A bulk donor with Weyl spin–orbit coupling, in a Zeeman field

In effective atomic units, H = ½p² + σ·p − 0.05σ_z − 1/r, with Pauli matrices σ. Enclose E, the lowest level with J_z = L_z + σ_z/2 = −3/2, in the 3D continuum.

Bounds, including intermediate ones, are rounded outwards (lower ones down, upper ones up). Gaps and percentages come from the printed numbers.

Without the attraction, H₀ has the lowest band ½p² − √(p_x² + p_y² + (p_z − 0.05)²). At its minimum the spin lies along the field, and the energy is E₀ = −1²/2 − 0.05 = −0.55.

Absorbing the coupling into a matrix gauge field costs at most (1 + 1 + 1)/2, so the diamagnetic inequality gives E ≥ −0.5 − 1.5 − 0.05 = −2.05. Giving 0.165p² to the attraction puts its lowest level in this sector, n = 2, at −0.125/0.33. Then the band of H₀ − 0.165p² starts at −1²/1.34 − 0.05 ≥ −0.7963. Together, E ≥ −1.1751. From above, the trial function r e^(−λr) with nℓ, m, spin = 2p, −1, ↓ has ⟨H⟩ = 0.5λ² − 0.5λ + 0.05, and λ = 0.5 gives E ≤ −0.075.

To prove E ≥ ε, show that H − ε has no negative eigenvalue. For a share t of the kinetic energy, write H − ε = [t(p² + λ²)/2 − 1/r] + W. The bracket is diagonal in the Sturmians, which are Coulomb functions with the common exponent λ and ⟨1/r⟩ = 1, here times i^ℓ. Its entries are tλn − 1, with n = radial nodes + ℓ + 1, so only the first few are negative. If W ≥ 0, then W ≥ WP(PWP)⁻¹PW for any projector P (Aronszajn), and with P on a few Sturmians that leaves a finite matrix. For one function φ, with w = ⟨s, Wφ⟩ on each Sturmian s, the determinant changes sign, so that one negative eigenvalue is lifted, if ⟨φ, Wφ⟩ + Σw²/(tλn − 1) < 0. Sturmians left out of a table have w = 0.

Take t = 0.271, λ = 1.5 and ε = −1.06. Then the band of H₀ − 0.1355p² starts at −1²/1.458 − 0.05 ≥ −0.73588. That is at least ε + tλ²/2 = −0.755125, so W ≥ 0. For the single Sturmian φ with nℓ, m, spin = 2p, −1, ↓,
  Wφ = [2.187/r − 0.065 + σ·p − 0.05σ_z]φ.
The table has each operator's element between s and φ at λ = 1. By scaling, w is their sum with the weights −0.065/1.5 ≈ −0.043333, 1 and −0.05/1.5 ≈ −0.033333, plus 2.187 for s = φ.
s (nℓ, m, spin) | overlap | σ·p | σ_z | w | tλn − 1 | w²/(tλn − 1)
2p, −1, ↓ | 2 | 0 | −2 | 2.167 | −0.187 | −25.11
3p, −1, ↓ | −1 | 0 | 1 | 0.01000 | 0.2195 | 4.6e-4
3d, −1, ↓ | 0 | −1 | 0 | −1.000 | 0.2195 | 4.556
3d, −2, ↑ | 0 | 2 | 0 | 2.000 | 0.2195 | 18.22
The last column and ⟨φ, Wφ⟩ = 2.167 add up to −0.17 < 0. That lifts the bracket's only negative entry, so E ≥ −1.06.

A mixture φ = Σ c·s does better, at t = 0.35, λ = 1 and ε = −1.014. Then the band of H₀ − 0.175p² starts at −1²/1.3 − 0.05 = −213/260. That covers ε + tλ²/2 = −0.839. With ⟨X⟩ for ⟨s, Xφ⟩ at λ = 1,
  w = ⟨s, Wφ⟩ = 0.65·n·c + 0.514⟨1⟩ + ⟨σ·p⟩ − 0.05⟨σ_z⟩.
s (nℓ, m, spin) | c | ⟨1⟩ | ⟨σ·p⟩ | ⟨σ_z⟩ | w | tλn − 1 | w²/(tλn − 1)
2p, −1, ↓ | 20 | 37.00 | −27.00 | −37.00 | 19.87 | −0.3 | −1316
3p, −1, ↓ | 3 | −11.00 | 0 | 11.00 | −0.3540 | 0.05 | 2.5
3d, −1, ↓ | 5 | 15.00 | −20.00 | −15.00 | −1.790 | 0.05 | 64.08
3d, −2, ↑ | −11 | −33.00 | 40.00 | −33.00 | 3.238 | 0.05 | 209.7
4p, −1, ↓ | 0 | −4.743 | 8.538 | 4.743 | 5.863 | 0.4 | 85.94
4d, −1, ↓ | 0 | −6.124 | −3.674 | 6.124 | −7.128 | 0.4 | 127.0
4d, −2, ↑ | 0 | 13.47 | 7.348 | 13.47 | 13.60 | 0.4 | 462.4
4f, −1, ↓ | 0 | 0 | 0.7746 | 0 | 0.7746 | 0.4 | 1.5
4f, −2, ↑ | 0 | 0 | −1.225 | 0 | −1.225 | 0.4 | 3.752
Here Σ cw = 351.8 and the last column sums to −359.1. Their total is negative, so E ≥ −1.014.

Now P takes all Sturmians with n ≤ N. The upper bound is Rayleigh–Ritz's in the same shells, with its own λ, and both are checked in interval arithmetic.
N | functions | λ | t | lower | upper | gap/binding | seconds, given λ
2 | 1 | 1.4 | 0.291 | −1.05 | −0.07 | 2.6 | 0.01
3 | 4 | 1.4 | 0.26 | −0.981 | −0.876 | 0.28 | 0.009
4 | 9 | 1.4 | 0.24 | −0.944 | −0.903 | 0.11 | 0.01
6 | 25 | 1.4 | 0.229 | −0.9237 | −0.9209 | 0.0075 | 0.01
8 | 49 | 1.4 | 0.228 | −0.922220 | −0.922050 | 4.6e-4 | 0.02
11 | 100 | 1.4 | 0.228 | −0.9221301 | −0.9221279 | 5.9e-6 | 0.03
15 | 196 | 1.4 | 0.22 | −0.9221289693 | −0.9221289632 | 1.6e-8 | 0.04
The binding energy obeys 0.3721289632 ≤ E₀ − E ≤ 0.3721289693, and relative gaps use its lower end. The earlier lower bounds fall short of the best upper one by 303% (diamagnetic inequality), 68% (shared kinetic energy), 37% (one-function projection) and 25% (mixture).

Perturbation theory from −1/8 adds 0.05 at first order, and −2.5 (ℓ = 2) at second order. Its total, −2.58, is below the best lower bound by 446% of the binding energy.

Keeping only the lowest angular momenta, at N = 8 and the same λ, with t searched afresh:
max ℓ | its weight in ψ at N = 15 (uncertified) | lower | upper
1 | 0.5105 | −1.04 | −0.07
2 | 0.4805 | −0.9262 | −0.9196
3 | 0.0089 | −0.92224 | −0.92201
4 | 8.9e-5 | −0.922220 | −0.922050
5 | 6.5e-7 | −0.922220 | −0.922050

The best Ritz function's moments (uncertified), with the first trial's in brackets, are ⟨1/r⟩ ≈ 0.546 (0.250), ⟨r⟩ ≈ 2.15 (5.00), ⟨σ·p⟩ ≈ −1.31 (0) and ⟨σ_z⟩ ≈ −0.115 (−1.00).

Varying the Zeeman field:
Zeeman field | E₀ | binding at least | at most
0 | −0.5 | 0.43162 | 0.43163
0.025 | −0.525 | 0.40095 | 0.40096
0.05 | −0.55 | 0.37212 | 0.37213
0.1 | −0.6 | 0.32045 | 0.32047
0.2 | −0.7 | 0.24216 | 0.24220

The sector's lowest level of H + gσ_z is concave in g, and its slope is the mean ⟨σ_z⟩. So the chords between lower bounds at ±g and E ≤ −0.9221289632 enclose that mean.
g | lower at g | lower at −g | mean ≥ | ≤
0.01 | −0.9234307843 | −0.9211417064 | −0.131 | −0.098
0.002 | −0.9223643975 | −0.9219061256 | −0.1178 | −0.1114
0.0002 | −0.9221519468 | −0.9221061177 | −0.11492 | −0.11422